Choosing N-representability conditions beyond P, Q and G: 8 electrons in 6 orbitals of [O=CH···H···NO]⁻ with H1 1.80 Å from C and 1.10 Å from N

The reacting complex [O=CH···H···NO]⁻, with H1 1.80 Å from C and 1.10 Å from N, in a straight line. Bond lengths in Å: C–O3 1.19. We keep 8 electrons in 6 delocalized RHF/6-31G* orbitals, named by their main parts, and freeze the other 24. Filled in the mean field: 1 = σ(H1–N) + sp(N), 2 = σ(H1–N) − sp(N) + sp(C), 3 = π(C–O3), 4 = sp(C). Empty: 5 = π*(C–O3), 6 = σ*(H1–N).

H = Σ h_pq E_pq + ½ Σ (pq|rs)(E_pq E_rs − δ_qr E_ps), where E_pq = a_p†a_q + b_p†b_q, and a and b annihilate up and down electrons. Our bounds are for this finite model, defined by these rounded integrals, with h_pq = h_qp, (pq|rs) = (qp|rs) = (rs|pq) and all others zero. Repulsion integrals under 8 were replaced by their mean field. All energies are in millihartree.
h11 = −3472, h22 = −2876, h33 = −2236, h44 = −2615, h55 = −2028, h66 = −2349, h12 = −36, h14 = 140, h16 = 158, h24 = 83, h26 = −56, h35 = −127, h46 = −86
(11|11) = 720, (11|22) = 544, (11|33) = 178, (11|44) = 359, (11|55) = 203, (11|66) = 587, (22|22) = 559, (22|33) = 183, (22|44) = 357, (22|55) = 216, (22|66) = 468, (33|33) = 601, (33|44) = 322, (33|55) = 514, (33|66) = 234, (44|44) = 512, (44|55) = 422, (44|66) = 418, (55|55) = 562, (55|66) = 283, (66|66) = 619
(12|12) = 96, (14|14) = 40, (16|16) = 107, (24|24) = 113, (25|25) = 8, (26|26) = 61, (34|34) = 12, (35|35) = 141, (45|45) = 46, (46|46) = 72, (56|56) = 8
(11|14) = −93, (11|16) = −83, (11|24) = −110, (11|26) = 30, (11|35) = 21, (11|46) = 95, (22|12) = −61, (22|14) = −26, (22|16) = −49, (22|24) = −112, (22|26) = −18, (22|35) = 27, (22|46) = 68, (33|12) = 25, (33|14) = 19, (33|16) = 10, (33|24) = 73, (33|35) = −105, (33|46) = −63, (44|12) = 40, (44|14) = 12, (44|24) = 80, (44|26) = −11, (44|35) = 79, (44|46) = −64, (55|12) = 36, (55|14) = 29, (55|16) = 13, (55|24) = 108, (55|26) = −11, (55|35) = 14, (55|46) = −95, (66|12) = 68, (66|14) = −56, (66|16) = 14, (66|24) = −27, (66|26) = 61, (66|35) = 39, (66|46) = 40
(12|14) = −22, (12|16) = 41, (12|24) = 46, (12|26) = 31, (12|35) = 9, (12|46) = −15, (14|16) = 29, (14|24) = 33, (14|35) = 8, (14|46) = −33, (16|24) = 42, (16|26) = 51, (16|46) = −34, (23|45) = 9, (24|26) = 21, (24|35) = 27, (24|46) = −77, (25|34) = 9, (25|45) = 19, (34|45) = 23, (34|56) = −8, (35|46) = −25, (36|45) = −8, (45|56) = −17

How cheaply can we bound the energy E of the lowest singlet to within 0.15? The variational 2-RDM (two-electron reduced density matrix) lower bound, or bootstrap, is a semidefinite program. Its unknowns are the one- and two-body moments (expectation values), and it minimizes ⟨H⟩ under conditions that the true state meets. The moments that it finds, the minimizer, need not be those of any state. They can be taken real, and averaged over spin rotations and the changes of orbitals' signs that leave H unchanged. We start with the sum rules ⟨N⟩ = 8, ⟨E_pq N⟩ = 8⟨E_pq⟩ and ⟨S²⟩ = 0, and with ⟨O†O⟩ ≥ 0 for every O that removes two electrons (the P condition), adds two (Q) or moves one (G). At each step we try further conditions, going on to larger ones, up to a limit, if none gains much. We shortlist them by their results, and from that list keep the cheapest that meets the target, or else the cheapest that gains at least nine tenths as much as the best.

For orbital 1, say, α1 = a1†a1, β1 = b1†b1, α1′ = 1 − α1, n1 = E11, m1 = 2 − n1, S1 is its spin, and z1, s1 and d1 project on zero, single and double occupation. A configuration lists the number of electrons in each orbital. The upper bound comes from a trial state, here the lowest singlet eigenvector, at −12797.173. Its main configurations, with their weights rounded down, are 222200 96.1%, 220220 2.3%, 222020 0.28%, 221210 0.20%, 022202 0.20%, 222002 0.17%. Numbers are computed in floating point unless they are called proved. Proved bounds are rounded outwards. Unproved energies and gains can be off by 1 in their last digit, as we round them so that they add up. Working uses the printed numbers, an expectation value given without working uses the unrounded moments, and a 0 may be a small number rounded.

Step 1. P, Q and G give −12799.464, which leaves a gap of 2.291. We show a few of the moments, rounded, in units of 10⁻⁵. We mostly pick ones that differ a lot from the trial state's, or that a test below depends on.
moment | meaning | trial state | minimizer
d6 | σ*(H1–N) doubly occupied | 748 | 915
m4n6 | holes in sp(C) times electrons in σ*(H1–N) | 1062 | 2221
n5n6 | electrons in π*(C–O3) times electrons in σ*(H1–N) | 241 | 1765
S3·S6 | spin correlation of π(C–O3) and σ*(H1–N) | 32 | 55
E64² | a pair from sp(C) to σ*(H1–N) | −8482 | −10122
E64n5 | an electron from sp(C) to σ*(H1–N), times electrons in π*(C–O3) | 490 | 1080
E53E64 | electrons from π(C–O3) to π*(C–O3) and from sp(C) to σ*(H1–N) | 5858 | 7920
Against the trial state, the minimizer changes the terms of H that move no electrons by +3.93. Among the others, it saves most on moving a pair from sp(C) to σ*(H1–N) (−1.18), then two electrons from π(C–O3) and sp(C) to π*(C–O3) and σ*(H1–N) (−1.06), then an electron from sp(C) to σ*(H1–N) (−0.96).
With K = n5 + n6 electrons excited, ⟨K(K − 1)⟩/⟨K⟩ would be 1 for double excitations alone. It is 1.00 in the trial state and 1.37 in the minimizer, whose excitations come in larger bunches.

To find the numbered tests, we scan thousands of simple inequalities at the minimizer, and pick a few that it breaks, favouring short ones with a large estimated gain.

Erdahl's T2 condition is ⟨O†O + OO†⟩ ≥ 0 for any sum O of products of a creator followed by two annihilators. The three-body terms cancel.
(1) This tests the amplitude for moving an electron from sp(C) to σ*(H1–N) with the T2 operators u = b6†a4a6 and v = b5†a5a6, writing (u,v) for ⟨u†v + vu†⟩.
(u,u) = ⟨α4α6β6′ + α4′α6′β6⟩ = ⟨α6 − α4′α6 + α4′β6 − α6β6⟩ = 955 − 566 + 545 − 915 = 19
(v,v) = ⟨α5β5′α6 + α5′β5α6′⟩ = ⟨β5 − α5β5 + α5α6 − β5α6⟩ = 3083 − 2865 + 421 − 462 = 177
(u,v) = ⟨−a5†b6†b5a4⟩ = −197
For O = 2u + v, (O,O) = 4(19) + 177 + 4(−197) = −535, which is impossible. The trial state gives 105.

(2) The spin of π(C–O3) can couple to σ*(H1–N) only while that holds one electron, and S3·S6 is −¾ in a singlet and ¼ in a triplet. So S3·S6 ≤ ¼ s6.
⟨¼ s6 − S3·S6⟩ = ¼(82) − 55 = −34.5, which is impossible. The trial state gives 8. Mixing in 34.5/42.5 ≈ 81% of the trial state would repair it, so alone it can close at most that much of the gap.

T2′ extends T2 by letting each of its two squares add its own single annihilators, on any of the same orbitals, to O. Braces limit O to some orbitals. Three sets in braces give the orbitals for each of O's three factors. Doublet or quartet limits O to that spin. We can ask that a few orbitals have a positive reduced density matrix, with only the electron numbers and spins that the other orbitals can complete. Its higher moments are new unknowns, shared with any other condition on those orbitals.
A condition's cost is its number of Lagrange multipliers: one for an equation or inequality, and r(r + 1)/2 for each spin block with r rows, which makes 2034 for P, Q and G. Its least eigenvalue is that of its matrix at the current minimizer, in the moments' units, with a row for each distinct product of operators. Its gain is the rise in the bound when we add it and solve again. A density matrix has a row for each allowed state. Higher moments are chosen to make the least eigenvalue as large as possible, even where kept conditions share them.
To search for good orbitals for a type of condition, we estimate the gains of many choices, solve with up to three of the most promising, and list the best. Other candidates may just take the orbitals of a numbered test. In all we solve with 18 conditions, and list 9.
condition | cost | least eigenvalue | gain
(2) alone | 1 | – | 0.027
(1) with any coefficients | 3 | −113 | 0.101
(2) for every choice of orbitals | 30 | – | 0.027
T2 on {3,6} | 39 | −32 | 0.015
T2 on {5,6}†{6}{4,5} | 46 | −113 | 0.103
doublet T2 on {2,3,4}†{6}{3,4} | 78 | −165 | 0.211
T2′ on {3,6} | 81 | −47 | 0.019
density matrix of {2,3,4} | 91 | −18 | 0.457
T2 on {2,3,4,5,6}†{6}{3,4} | 265 | −192 | 0.601
We keep T2 on {2,3,4,5,6}†{6}{3,4}, and the gap falls to 1.690.

Step 2.
moment | meaning | trial state | minimizer
d6 | σ*(H1–N) doubly occupied | 748 | 836
m3n6 | holes in π(C–O3) times electrons in σ*(H1–N) | 227 | 906
n5n6 | electrons in π*(C–O3) times electrons in σ*(H1–N) | 241 | 1679
S5·S6 | spin correlation of π*(C–O3) and σ*(H1–N) | −73 | −136
E53E64 | electrons from π(C–O3) to π*(C–O3) and from sp(C) to σ*(H1–N) | 5858 | 7777
⟨K(K − 1)⟩/⟨K⟩ is 1.32, against 1.00 in the trial state.

(3) This tests the amplitude for moving two electrons from sp(C) and π*(C–O3) to π(C–O3) and σ*(H1–N) with the T2 operators u = b6†a5a6, v = b6†a3a6 and w = b6†a4a5.
(u,u) = ⟨α5α6β6′ + α5′α6′β6⟩ = ⟨β6 + α5α6 − α5β6 − α6β6⟩ = 954 + 374 − 465 − 836 = 27
(v,v) = ⟨α3α6β6′ + α3′α6′β6⟩ = ⟨α6 − α3′α6 + α3′β6 − α6β6⟩ = 954 − 212 + 241 − 836 = 147
(w,w) = ⟨α4α5β6′ + α4′α5′β6⟩ = ⟨α5 − α4′α5 + α4′β6 − α5β6⟩ = 3052 − 495 + 424 − 465 = 2516
(u,v) = ⟨a5†a3α6 − a5†a3β6⟩ = −23 − (−37) = 14
(u,w) = ⟨−a6†a4α5 + a6†a4β6⟩ = −172 + (−39) = −211
(v,w) = ⟨a3†a6†a5a4⟩ = 534
For O = 4u − 3v + w, (O,O) = 16(27) + 9(147) + 2516 − 24(14) + 8(−211) − 6(534) = −957, which is impossible. The trial state gives 1070.

T1 is like T2, but for products of three annihilators.
We solve with 26 conditions, and list 12. From a long list like this one we also drop some at random, but never the best of all.
condition | cost | least eigenvalue | gain
(3) with any coefficients | 6 | −37 | 0.026
density matrix of {2,4} | 15 | −11 | 0.011
T2 on {1,2} | 39 | 45 | 0.000
T2 on {6}†{3,5}{4,6} | 46 | −37 | 0.026
T2′ on {3}†{4}{3,5} | 58 | −3.2 | 0.000
T2′ on {2,4} | 81 | −16 | 0.002
density matrix of {2,3,4} | 91 | −13 | 0.178
T1 on {1,2,4,6} | 220 | −89 | 0.347
density matrices of all pairs | 225 | −11 | 0.011
density matrix of {3,4,5,6} | 507 | −14 | 0.954
T1 on {3,4,5}{3,5,6}{2,4,5,6} | 650 | −148 | 0.366
T2 on {1,2,4,6}†{3,5}{4,6} | 664 | −96 | 0.259
We keep the density matrix of {3,4,5,6}, and the gap falls to 0.736.

Step 3. The unit is now 10⁻⁴.
moment | meaning | trial state | minimizer
m4 | holes in sp(C) | 125 | 144
z4 | sp(C) empty | 47 | 56
n5n6 | electrons in π*(C–O3) times electrons in σ*(H1–N) | 24 | 72
S3·S4 | spin correlation of π(C–O3) and sp(C) | −7 | −9
E62² | a pair from orbital 2 to σ*(H1–N) | −680 | −742

(4) This tests the amplitude for moving an electron from orbital 2 to sp(C) with the T2 operators u = b3†a3a5, v = b4†a4a5, w = b1†a4a5 and x = b4†a2a5.
(u,u) = ⟨α3β3′α5 + α3′β3α5′⟩ = ⟨α3′ − α3′β3′ − α3′α5 + β3′α5⟩ = 255 − 236 − 253 + 238 = 4
(v,v) = ⟨α4β4′α5 + α4′β4α5′⟩ = ⟨α4′ − α4′β4′ − α4′α5 + β4′α5⟩ = 72 − 56 − 46 + 45 = 15
(w,w) = ⟨β1′α4α5 + β1α4′α5′⟩ = ⟨α4′ − β1′α4′ + β1′α5 − α4′α5⟩ = 72 − 6 + 3 − 46 = 23
(x,x) = ⟨α2β4′α5 + α2′β4α5′⟩ = ⟨α2′ − α2′β4′ − α2′α5 + β4′α5⟩ = 28 − 8 − 12 + 45 = 53
(u,v) = ⟨−a3†b4†b3a4⟩ = −6
(u,w) = ⟨−a4†b3†b1a3⟩ = 0
(u,x) = ⟨−a3†b4†b3a2⟩ = 0
(v,w) = ⟨b4†b1α4′ − b4†b1α5⟩ = 9 − (−3) = 12
(v,x) = ⟨−a4†a2 + a4†a2β4′ + a4†a2α5⟩ = −(−3) + (−10) + (−13) = −20
(w,x) = ⟨−a4†b4†b1a2⟩ = −12
For O = 4u + 3v − w + x, (O,O) = 16(4) + 9(15) + 23 + 53 + 24(−6) − 8(0) + 8(0) − 6(12) + 6(−20) − 2(−12) = −37, which is impossible. The trial state gives 30. So alone it can close at most 37/67 ≈ 55% of the gap.

We solve with 14 conditions, and list 8.
condition | cost | least eigenvalue | gain
(4) alone | 1 | – | 0.033
(4) with any coefficients | 10 | −1.5 | 0.037
T2′ on {1,2} | 81 | 0.90 | 0.000
T2 on {1,2,4,6}†{5}{1,2} | 172 | −3.1 | 0.040
T2′ on {1,2,4,6}†{2}{5} | 181 | −0.98 | 0.005
quartet T2 on {1,4,6}†{2,4,5,6}{3,4,5,6} | 465 | −6.2 | 0.186
doublet T2 on {2,3,4}†{3,6}{2,4,6} | 561 | −3.9 | 0.055
T1 on {3,4,5}{3,5,6}{2,4,5,6} | 650 | −5.2 | 0.113
We keep quartet T2 on {1,4,6}†{2,4,5,6}{3,4,5,6}, and the gap falls to 0.550.

Step 4.
moment | meaning | trial state | minimizer
m4 | holes in sp(C) | 125 | 137
m4n6 | holes in sp(C) times electrons in σ*(H1–N) | 106 | 130
n5n6 | electrons in π*(C–O3) times electrons in σ*(H1–N) | 24 | 57
E62 | an electron from orbital 2 to σ*(H1–N) | 143 | 163
E62² | a pair from orbital 2 to σ*(H1–N) | −680 | −738
Against the trial state, the minimizer changes the terms of H that move no electrons by +1.58. Among the others, it saves most on moving a pair from orbital 2 to σ*(H1–N) (−0.35), then an electron from orbital 2 to σ*(H1–N) (−0.28), then an electron from orbital 2 to sp(C) (−0.22).

We solve with 19 conditions, and list 9.
condition | cost | least eigenvalue | gain
density matrix of {2,4,6} | 91 | −0.30 | 0.143
T2 on {2,4,6} | 423 | −1.4 | 0.007
T2′ on {2,4,5} | 606 | −2.2 | 0.007
T1 on {3,4,5}{3,5,6}{2,4,5,6} | 650 | −3.8 | 0.049
doublet T2 on {1,2,4}†{3,5}{2,4,6} | 666 | −3.1 | 0.016
quartet T2 on {1,2,3,4,5,6}†{2,4,6}{3,4,6} | 666 | −4.6 | 0.122
T1 on {1,2,4,5,6} | 875 | −5.3 | 0.194
quartet T2 on {2,3,4,5,6} | 1275 | −5.7 | 0.216
T2 on {2,3,4}†{2,4,6}{3,4,5} | 1626 | −2.9 | 0.058
We keep quartet T2 on {2,3,4,5,6}, and the gap falls to 0.334.

Step 5.
moment | meaning | trial state | minimizer
m4 | holes in sp(C) | 125 | 134
m1n5 | holes in orbital 1 times electrons in π*(C–O3) | 4 | 14
n5n6 | electrons in π*(C–O3) times electrons in σ*(H1–N) | 24 | 47
E42 | an electron from orbital 2 to sp(C) | −8 | −9
E61² | a pair from orbital 1 to σ*(H1–N) | −905 | −918

We solve with 15 conditions, and list 7.
condition | cost | least eigenvalue | gain
density matrices of all pairs | 225 | 0.01 | 0.000
T2 on {1,2,3} | 423 | 3.7 | 0.000
quartet T2 on {1,2,4}†{1,4,5,6}{2,4,5,6} | 465 | −1.0 | 0.016
T2′ on {1,2,3} | 606 | 0.91 | 0.000
T1 on {1,2,4,5,6} | 875 | −3.1 | 0.141
T2′ on {1,2,4,6}†{4,6}{1,2,6} | 1588 | −1.5 | 0.047
doublet T2 on {1,2,4,6}†{1,2,4}{2,4,6} | 1596 | −1.5 | 0.032
We keep T1 on {1,2,4,5,6}, and the gap falls to 0.193.

Step 6. The unit is now 10⁻⁵.
moment | meaning | trial state | minimizer
m1n5 | holes in orbital 1 times electrons in π*(C–O3) | 37 | 89
n5n6 | electrons in π*(C–O3) times electrons in σ*(H1–N) | 241 | 343
S1·S5 | spin correlation of orbital 1 and π*(C–O3) | 0 | −10
E42 | an electron from orbital 2 to sp(C) | −83 | −81
E61² | a pair from orbital 1 to σ*(H1–N) | −9055 | −9150

We solve with 16 conditions, and list 9.
condition | cost | least eigenvalue | gain
density matrices of all pairs | 225 | 0.12 | 0.000
quartet T2 on {1,2,4,6} | 300 | −3.9 | 0.008
T2 on {1,2,3} | 423 | 37 | 0.000
density matrix of {1,2,4,6} | 507 | −0.76 | 0.090
T2′ on {1,2,4,6}†{4,6}{1,2,6} | 1588 | −2.5 | 0.001
T2′ on {1,2,3,4,5,6}†{5}{3,4,5,6} | 1656 | −8.9 | 0.004
T2 on {1,2,4,6} | 2380 | −3.9 | 0.009
all of T1 | 2695 | −48 | 0.064
doublet T2 on {1,2,3,4,5,6}†{1,3,4}{1,4,6} | 3570 | −2.6 | 0.000
The last addition has cut the gain of T2′ on {1,2,4,6}†{4,6}{1,2,6} from 0.047 to 0.001. We keep the density matrix of {1,2,4,6}, and the gap falls to 0.103.

These six additions cost 3894, and meet the target. Leaving out each addition in turn would lose 0.000, 0.050, 0.005, 0.094, 0.000 and 0.090. So T1 on {1,2,4,5,6}, the costliest that the target can spare, could now be dropped, which would save 875 and leave a gap of 0.103. For comparison, P, Q and G would leave 0.582 with all of T1 at a cost of 2695, or 0.004 with all of T2′ at a cost of 30201.

For the conditions that we kept, the Lagrange multipliers write H as a constant plus terms with nonnegative expectation values (a sum-of-squares certificate, too long to print). Rounding them and the trial state, checking in exact arithmetic and rounding the result outwards proves −12797.277 ≤ E ≤ −12797.173.
Evaluating the certificate in the trial state shows where the remaining gap is, rounded so as to add up: 0.001 in P, 0.014 in Q, 0.033 in G, 0.011 in the density matrix of {3,4,5,6}, 0.006 in quartet T2 on {1,4,6}†{2,4,5,6}{3,4,5,6}, 0.031 in quartet T2 on {2,3,4,5,6} and 0.007 in the density matrix of {1,2,4,6}. The other conditions have under 0.001 each.